Certifying the spin gap of an acyclic C₇H₉ anion in the Pariser–Parr–Pople model

The neutral parent is C₇H₉, with the SMILES [CH2]C(=C)C=C([CH2])[CH2]. Its seven carbons, numbered in that order, have one π orbital each, and the six bonds are 1–2–3, 4–5–6, 2–4 and 5–7. The Hamiltonian is H = −t Σ hᵢⱼ + U Σ nᵢ↑nᵢ↓ + Σ Vᵢⱼ(nᵢ − 1)(nⱼ − 1), where hᵢⱼ = Σσ (c†ᵢσ cⱼσ + h.c.) hops along a bond. Here t = 2.4 eV and U = 11.26 eV. The geometry is idealized as flat, with bonds of 1.4 Å and 120° angles; 1–2–4–5 and 2–4–5–7 are trans. The last sum has each pair of atoms once. At r Å apart, Vᵢⱼ is Ohno's form U/√(1 + (Ur/14.4)²) rounded to 0.01 eV, which at the shortest distances gives 7.59 eV at 1.40 Å, 5.25 eV at 2.425 Å and 4.68 eV at 2.80 Å.

For eight π electrons in this finite lattice model, E(S) is the lowest energy with total spin S. Which spin lies lowest, and by how much?

Bounds are rounded outwards (lower ones down, upper ones up, after a tiny safety margin that can shift even round values). Gaps and ratios come from the rounded numbers.

The Hückel levels are ±4.800, ±3.394 and 0 (three times) eV, so eight free electrons leave an open shell, with four in the three orbitals at 0 eV. That level is spanned by |1⟩ − |3⟩, |1⟩ − |4⟩ + |6⟩ and |1⟩ − |4⟩ + |7⟩.

S | multiplets | free electrons | E(S) ≤ (numerical eigenvector)
0 | 490 | −16.39 | −2.228
1 | 588 | −16.39 | −2.164
2 | 140 | −12.99 | 0.164
3 | 7 | −4.80 | 6.461

The trial states suggest Δ = E(1) − E(0) ≈ 0.064 eV, but a positive lower bound on Δ needs a lower bound on E(1) above −2.228 eV. We minimize ⟨H⟩ over moments for which ⟨A†B⟩ is a positive semidefinite matrix, and verify the dual solution in interval arithmetic. The sector enters as ⟨A†Z⟩ = 0 for Z = Σnᵢ − 8 and the total Sᶻ − S and S⁺, which annihilate a multiplet's top state. Moments are averaged over the symmetry (1↔7, 2↔5, 3↔6). Rung 0 draws A and B from 1, cᵢσ, nᵢ, nᵢ↑nᵢ↓, cᵢ↑cᵢ↓ and the spins Sᵢ, and each later rung adds a family, all together with adjoints, spin-rotated images and i ↔ j.

rung | added | moments | seconds | E(0) ≥ | E(1) ≥ | Δ ≥ | Δ ≤
0 | – | 89 and 159 | 0.2 | −6.018 | −6.018 | −3.790 | 3.854
1 | nᵢ↓cᵢ↑ on the 7 atoms | 122 and 225 | 0.3 | −4.863 | −4.102 | −1.874 | 2.699
2 | c†c and cc on all 21 pairs (the D, Q and G conditions) | 452 and 1089 | 9.1 | −2.525 | −2.355 | −0.127 | 0.361
3 | Sᶻᵢcⱼ↑ + S⁻ᵢcⱼ↓ on the 6 bonds | 511 and 1207 | 9.7 | −2.517 | −2.353 | −0.125 | 0.353
4 | nᵢcⱼ↑ on the 6 bonds | 609 and 1410 | 11 | −2.497 | −2.338 | −0.110 | 0.333
5 | c†ⱼ↓cᵢ↑cᵢ↓ on the 6 bonds | 739 and 1670 | 14 | −2.483 | −2.325 | −0.097 | 0.319
6 | Sᶻᵢcₖ↑ + S⁻ᵢcₖ↓ on the 7 pairs i, k two bonds apart | 938 and 2109 | 21 | −2.409 | −2.305 | −0.077 | 0.245

No rung proves Δ > 0: the last leaves 0.141 eV between the bounds on E(1), which is 2.2 times the expected gap. Here the sectors are small enough for verified Cholesky factorizations of H − E. With the numerical eigenvectors they give −2.2286 ≤ E(0) ≤ −2.2285 eV and −2.1650 ≤ E(1) ≤ −2.1649 eV, so 0.0635 ≤ Δ ≤ 0.0637 eV. They also give E(S) ≥ 0.1636 eV for every remaining spin, so the ground state is a singlet. The differences of each rung's two lower bounds, 0.761, 0.170, 0.164, 0.159, 0.158 and 0.104 eV from rung 1 on, are only estimates. At rung 6, a rotation-invariant mixture with only ⟨S²⟩ ≥ 2 has 938 moments and gives E(1) ≥ −2.453 eV, a loss of 0.148 eV. Keeping Sᶻ = 1 but dropping the condition on S⁺ gives −2.312 eV, a loss of 0.007 eV.

Some uncertified moments at rung 6, beside the symmetry-averaged trial states', are:

moment | S = 0, optimum | S = 0, trial | S = 1, optimum | S = 1, trial
⟨Sᶻ₁⟩ | 0.000 | 0.000 | 0.219 | 0.246
⟨Sᶻ₂⟩ | 0.000 | 0.000 | −0.035 | −0.037
⟨Sᶻ₃⟩ | 0.000 | 0.000 | 0.277 | 0.303
⟨Sᶻ₄⟩ | 0.000 | 0.000 | 0.078 | −0.024
⟨h₁₂⟩ | 1.122 | 1.109 | 1.141 | 1.137
⟨h₂₃⟩ | 1.071 | 1.081 | 1.073 | 1.070
⟨h₂₄⟩ | 1.004 | 1.058 | 0.990 | 1.038
electrons per orbital at −4.800 | 1.974 | 1.985 | 1.975 | 1.987
electrons per orbital at −3.394 | 1.962 | 1.963 | 1.953 | 1.952
electrons per orbital at 0.000 | 1.287 | 1.297 | 1.295 | 1.303
electrons per orbital at 3.394 | 0.134 | 0.120 | 0.121 | 0.104

For the plain Hubbard model on the same graph, in units of t, the first rungs give these lower bounds on Δ.

model | E(0) ≤ | E(1) ≤ | difference | rung 1 | rung 2 | rung 3 | rung 4 | rung 5 | rung 6
Hubbard, U = 1t | −4.886 | −4.873 | 0.013 | −0.052 | 0.004 | 0.007 | 0.007 | 0.008 | 0.010
Hubbard, U = 2t | −3.175 | −3.145 | 0.030 | −0.208 | −0.013 | −0.005 | −0.004 | 0.005 | 0.014
Hubbard, U = 4t | −0.229 | −0.187 | 0.042 | −0.563 | −0.126 | −0.108 | −0.094 | −0.050 | −0.022